Entropy of a lattice gas with plaquette interactions

Each site of the infinite square lattice is empty (0) or occupied (1). Every 2×2 block has Boltzmann weight 1 with one particle or just an adjacent pair; and is otherwise forbidden. Bound κ = lim Z^(1/N), where Z sums these weights on a rectangle of N sites with free boundaries. The entropy per site is ln κ.

Bounds are rounded outwards (lower ones down, upper ones up), and the gaps between them come from the printed numbers.

Let λₙ and μₙ be the growth factors of Z per row on an open strip and on a cylinder, with rows of n sites. Building Z column by column instead uses a matrix S that is symmetric, because the weights are mirror symmetric. Rayleigh's principle for S, with half of a strip as trial vector, gives κ^(n−m) ≥ λₙ/λₘ for odd m < n, and tr Sⁿ gives κⁿ ≤ μₙ for even n (Calkin–Wilf).

Each growth factor is the top eigenvalue of a transfer matrix T. Rows equivalent under spatial symmetry form one class, as do those joined by a slash, which continue alike. Entry (i, j) sums the weights of all rows of class j that can follow one of class i. Rows that are forbidden, or that nothing can follow, are left out.

Strip of 1, on 0, 1: T = [1 1; 1 1], so λ₁ = 2.
Strip of 2, on 00, 01, 11: T = [0 2 1; 1 1 0; 1 0 0] has the characteristic factor x³ − x² − 3x + 1, so λ₂ ≈ 2.1701. Closing it changes nothing, so μ₂ = λ₂.
Strip of 3, on 000, 001, 010, 011/111, 101: T = [0 0 1 3 1; 0 1 0 0 1; 1 0 1 0 0; 1 0 0 0 0; 1 2 0 0 1] maps (17, 12, 9, 6, 22) to (49, 34, 26, 17, 63), so 34/12 ≤ λ₃ ≤ 26/9. Numerically, λ₃ ≈ 2.8602.
Cylinder of 3, on 000, 011, 111: T = [0 3 1; 1 0 0; 1 0 0], so μ₃ = 2.
Strip of 4, on 0000, 0001, 0010, 0011, 0101, 0110/0111/1111, 1011: T = [0 0 0 0 2 4 2; 0 0 1 1 1 0 1; 0 1 0 0 1 0 0; 0 1 0 0 0 0 0; 1 1 1 0 1 0 0; 1 0 0 0 0 0 0; 1 1 0 0 0 0 0] maps (14, 7, 5, 2, 10, 4, 6) to (48, 23, 17, 7, 36, 14, 21), so 23/7 ≤ λ₄ ≤ 36/10. Numerically, λ₄ ≈ 3.4736.
Cylinder of 4, on 0000, 0001, 0101, 0111/1111: T = [0 0 2 5; 0 1 1 0; 1 2 1 0; 1 0 0 0] has the characteristic factor x⁴ − 2x³ − 8x² + 12x + 5, so μ₄ ≈ 3.1728.
Strip of 5, on 00000, 00001, 00010, 00011, 00100, 00101, 00110/00111, 01010, 01011, 01101/10111, 01110/01111/11011/11111, 10001, 10101: T = [0 0 0 0 0 0 0 1 2 4 5 0 1; 0 0 0 0 0 1 2 0 0 2 0 0 1; 0 0 1 1 0 0 0 1 1 0 0 0 0; 0 0 1 1 0 0 0 0 0 0 0 0 0; 0 0 0 0 0 0 0 0 0 0 0 1 1; 0 1 0 0 0 1 0 0 0 0 0 1 1; 0 1 0 0 0 0 0 0 0 0 0 0 0; 1 0 2 0 0 0 0 1 0 0 0 0 0; 1 0 1 0 0 0 0 0 0 0 0 0 0; 1 1 0 0 0 0 0 0 0 0 0 0 0; 1 0 0 0 0 0 0 0 0 0 0 0 0; 0 0 0 0 1 2 0 0 0 0 0 0 1; 1 2 0 0 1 2 0 0 0 0 0 1 1] maps (117, 75, 22, 6, 50, 84, 16, 44, 30, 41, 25, 80, 154) to (547, 352, 102, 28, 234, 393, 75, 205, 139, 192, 117, 372, 719), so 139/30 ≤ λ₅ ≤ 352/75. Numerically, λ₅ ≈ 4.6739.
Cylinder of 6, on 000000, 000001, 000011, 000101, 000111, 010101, 010111, 011011/011111/111111: T = [0 0 0 0 0 2 6 10; 0 0 0 1 1 1 1 0; 0 0 1 0 0 0 0 0; 0 1 0 2 0 1 0 0; 0 1 0 0 0 0 0 0; 1 3 0 3 0 1 0 0; 1 1 0 0 0 0 0 0; 1 0 0 0 0 0 0 0] has the characteristic factor x⁶ − 3x⁵ − 25x⁴ + 59x³ + 102x² − 90x − 26, so μ₆ ≈ 4.9653.

Each eigenvalue lies between a Rayleigh quotient and the largest ratio (Tv)ᵢ/vᵢ of a positive vector (Collatz–Wielandt), and what follows uses those enclosures unrounded, or the exact values. The table skips some odd n, takes the best m, and gives the least gap so far in ln κ over the entropy, Δ ≈ 0.252 per site.
n | m | κ ≥ | κ ≤ | gap/Δ | time
2 | 1 | 1.0850 | 1.4732 | 121% | <0.01 s
3 | 1 | 1.1958 | – | 83% | <0.01 s
4 | 3 | 1.2144 | 1.3347 | 37% | <0.01 s
5 | 3 | 1.2783 | – | 17% | <0.01 s
6 | 3 | 1.2571 | 1.3062 | 8.6% | <0.01 s
8 | 3 | 1.2674 | 1.2967 | 5.7% | <0.01 s
10 | 3 | 1.2722 | 1.2925 | 4.4% | 0.01 s
12 | 3 | 1.2751 | 1.2903 | 3.7% | 0.04 s
14 | 3 | 1.2770 | 1.2890 | 3.3% | 0.1 s
15 | 13 | 1.2853 | – | 1.1% | 0.1 s
16 | 5 | 1.2783 | 1.2882 | 0.89% | 0.7 s

Parity matters here: λ₃/λ₂ = 1.318 exceeds κ and μ₃^(1/3) = 1.260 is below κ. The trial vector may also weight the states 0, 1 along each side of the strip: (3, 5) lifts √(λ₃/λ₁) from 1.1958 to 1.2285, and (3, 4) lifts √(λ₅/λ₃) from 1.2783 to 1.2837.

Altogether 1.2853 ≤ κ ≤ 1.2882, so 0.2509 ≤ ln κ ≤ 0.2533. With activities exp(∓0.2) for state 1, μ₁₆ gives κ ≤ 1.2006 and κ ≤ 1.3842. By convexity, with κ ≥ 1.2853, its share ρ of the sites obeys 0.340 ≤ ρ ≤ 0.371.